The best order of 5 unequal line charges in a linear harmonic trap

5 classical particles move on the x axis: 2 of kind A (charge q = 1, trap energy 0.5x² + 0.1x), 2 of kind B (charge q = 3, trap energy 1.5x² − 0.6x) and 1 of kind C (charge q = 4, trap energy 2x²). A pair at distance r adds −qq′ ln r. Find the order in the ground state, and enclose its energy E₀.

Bounds, including the cost of other orders, are rounded outwards (lower ones down, upper ones up), and the closest rival's energy down and its slack up. Percentages come from the printed bounds.

In a fixed order each pair energy is convex in x′ − x, so it lies above its tangent at trial positions, a constant force qq′/r. The particles then decouple. With G the net force on one from the others and the linear term, minimizing kx²/2 − Gx, where k = q, gives E ≥ E_trial − Σ (kx − G)²/(2k) for that whole order. Take AACBB at −3.7, −2.8, −1.1, 1, 3. For each later particle, a row gives the distance, the pair energy and the force on that particle.
A₁ | 0.9, 0.1054, 1.111 | 2.6, −3.822, 1.538 | 4.7, −4.6427, 0.638 | 6.7, −5.7063, 0.448
A₂ | 1.7, −2.1225, 2.353 | 3.8, −4.005, 0.789 | 5.8, −5.2736, 0.517
C₃ | 2.1, −8.9032, 5.714 | 4.1, −16.9318, 2.927
B₄ | 2, −6.2383, 4.5
particle | G | kx | slack
A₁ | −3.835 | −3.7 | 0.0091
A₂ | −2.648 | −2.8 | 0.012
C₃ | −4.75 | −4.4 | 0.015
B₄ | 3.241 | 3 | 0.0097
B₅ | 8.992 | 9 | 1.1×10⁻⁵
The rows' pair energies sum to −14.0656 − 11.4011 − 25.835 − 6.2383, and the trap adds 25.1350. The minimum for AACBB is therefore in [−32.451, −32.405].

trial for AACBB | lower | upper | gap/(Σ_pairs qq′)
equal spacing 1.7 from −4.1, matched to the equilibrium | −35.3 | −30.7 | 8.5%
equilibrium rounded to 0.1 | −32.451 | −32.405 | 0.085%
equilibrium rounded to 0.01 | −32.41754 | −32.41721 | 0.00061%
equilibrium rounded to 0.001 | −32.4173211 | −32.4173165 | 8.5×10⁻⁶%
Here Σ_pairs qq′ = 54.

The closest rival, ACABB, taken at −3.7, −1.8, −0.3, 1, 3, has the unbalanced forces 0.115, −0.147, −0.056, 0.332, −0.043, so it can't go below its energy less its slack, −31.979 − 0.030 = −32.009. Certifying all 30 orders at their equilibria, in interval arithmetic, took 0.02 s. The table has the lowest 14 and the highest two.
rank | order | spacings | E, at least
1 | AACBB | 0.96, 1.65, 2.15, 1.98 | −32.4173184
2 | ACABB | 1.85, 1.51, 1.34, 1.97 | −31.988
3 | ACBAB | 1.86, 2.15, 1.23, 1.42 | −31.429
4 | CAABB | 1.51, 0.75, 1.29, 1.96 | −31.26
5 | ACBBA | 1.86, 2.17, 1.88, 1.46 | −31.05
6 | AABCB | 0.95, 1.44, 2.03, 2.29 | −31.00
7 | CABAB | 1.55, 1.32, 1.22, 1.41 | −30.76
8 | CABBA | 1.55, 1.34, 1.86, 1.45 | −30.38
9 | ABACB | 1.62, 1.24, 1.49, 2.28 | −30.29
10 | ABCAB | 1.64, 2.06, 1.50, 1.45 | −30.13
11 | CBAAB | 2.19, 1.17, 0.74, 1.39 | −30.12
12 | CBABA | 2.20, 1.20, 1.33, 1.45 | −29.78
13 | ABCBA | 1.64, 2.07, 2.17, 1.47 | −29.72
14 | BAACB | 1.25, 0.74, 1.47, 2.28 | −29.33
29 | BBCAA | 1.94, 1.99, 1.56, 0.93 | −26.63
30 | BBAAC | 1.91, 1.15, 0.72, 1.51 | −26.43
The first equilibrium's energy is at most −32.4173183. So −32.4173184 ≤ E₀ ≤ −32.4173183, and the ground state is AACBB. Any other order costs at least 0.42 more, about 0.78% of Σ_pairs qq′.